Three qubits on a chain with YY coupling, and one mode with transverse coupling

With Pauli matrices X, Y, Z and an untruncated oscillator a, in units of a's quantum,
H = 1.5(Z₁ + Z₂ + Z₃) − 0.25(Y₁Y₂ + Y₂Y₃) + a†a + 0.4(X₁ − X₂ + X₃)(a + a†).
Bound the ground energy E from below, by sums of squares and by constraints on the ground state's moments.

Bounds are rounded outwards (lower ones down, upper ones up). Gaps and percentages come from the printed numbers.

H is real and commutes with Z₁Z₂Z₃(−1)^(a†a) and the relabelling (3 → 1, 1 → 3). A Ritz state with up to 10 quanta gives E ≤ −4.66853604, which is S ≈ 0.148 below the uncoupled level at −4.521. Dropping the square A†A with A = 0.4(X₁ − X₂ + X₃) + a leaves −0.48 + 1.5(Z₁ + Z₂ + Z₃) + 0.32(X₁X₂ − X₁X₃ + X₂X₃) − 0.25(Y₁Y₂ + Y₂Y₃), so E ≥ −5.1101, a gap of 3.0 S.

Any other squares A†A may be dropped too, if what remains acts on the qubits alone. Letting A combine a, a† and qubit operators of the same symmetry gives −4.6716, closing 99% of that gap. Further terms in A, the best pair first, with the runners-up in brackets:
X₁X₃a and X₁X₃a†: −4.668617, 99.98% closed (in their place, the pair with Z₁Z₃a would reach about −4.668844 and that with X₁Z₂X₃a −4.668940).

Pruned and rounded, such a certificate is H = R + Σ Qᵢⱼvᵢ†vⱼ, with Q positive semidefinite and given by its lower triangle:
v = (X₁ + X₃, i(Y₁ + Y₃), X₂, iY₂, a, a†),
Q = [0.261; −0.265, 0.283; −0.263, 0.269, 0.269; 0.29, −0.308, −0.296, 0.34; 0.252, −0.17, −0.248, 0.187, 0.882; 0.148, −0.17, −0.152, 0.187, 0, 0.118].
Expanding reproduces H's terms with oscillators, here up to adjoints and relabelling:
X₁a: 0.252 + 0.148 = 0.4
X₂a: −0.248 − 0.152 = −0.4
a†a: 0.882 + 0.118 = 1
iY₁a: 0.17 − 0.17 = 0
iY₂a: −0.187 + 0.187 = 0
What remains is R = −1.815 + 0.97(Z₁ + Z₃) + 0.908Z₂ + 0.526(X₁X₂ + X₂X₃) + 0.366(Y₁Y₂ + Y₂Y₃) − 0.522X₁X₃ − 0.566Y₁Y₃, whose lowest eigenvalue gives E ≥ −4.684. This short version closes 96% of the first gap.

Allowing every A that is linear in the oscillator is the same as minimizing ⟨H⟩ over moments of degree 2 with all ⟨A†A⟩ ≥ 0, and gives −4.66853630. An eigenstate also has ⟨[H, O]⟩ = 0.
A ground state has ⟨O†[H, O]⟩ ≥ 0 as well, since O cannot lower its energy. One case limits the fourth moment:
O = a²: ⟨0.8(X₁a†²a − X₂a†²a + X₃a†²a) + 2a†²a²⟩ ≤ 0.

In the table O runs over the products whose commutator fits the degree, and ⟨Oᵢ†[H, Oⱼ]⟩ is a positive matrix. A row keeps the bound from a subset of its constraints if that came out higher.
constraints | moments | lower bound | gap/S | time
degree 2: squares | 67 | −4.66853630 | 1.8e-6 | 10 ms
and [H, O] | 67 | −4.66853610 | 4.1e-7 | 20 ms
and O†[H, O] | 67 | −4.66853610* | 4.1e-7 | 90 ms
degree 4: squares alone | 161 | −4.66853630 | 1.8e-6 | 50 ms
and O†[H, O] for O = a² | 161 | −4.66853626 | 1.5e-6 | 70 ms
and [H, O] | 161 | −4.66853609 | 3.4e-7 | 80 ms
and O†[H, O] | 161 | −4.66853609* | 3.4e-7 | 1 s
*Proved, but the solver was too inaccurate to tell whether these constraints give more.
Squares of degree 4 alone gain nothing, as their quartic terms cannot cancel. The solver's residuals are bounded with the ground state's ‖aᵏψ‖ ≤ 1.2ᵏ, which follows from taking those powers for O. Maximizing ⟨H⟩ under the last row's constraints gives E ≤ −4.6685352 with no trial state.

With ⟨H⟩ held below the Ritz bound, the sixth row encloses these moments of the equal mixture of ground states:
moment | first row's optimum (uncertified) | proved
⟨Z₁⟩ | −0.964 | [−0.9645, −0.9644]
⟨Z₂⟩ | −0.960 | [−0.9600, −0.9599]
⟨Y₁Y₂⟩ | 0.086 | [0.0857, 0.0858]
⟨X₁a⟩ | −0.151 | [−0.1512, −0.1511]
⟨X₂a⟩ | 0.153 | [0.1527, 0.1528]
⟨a²⟩ | 0.182 | [0.1820, 0.1821]
⟨a†a⟩ | 0.072 | [0.0717, 0.0718]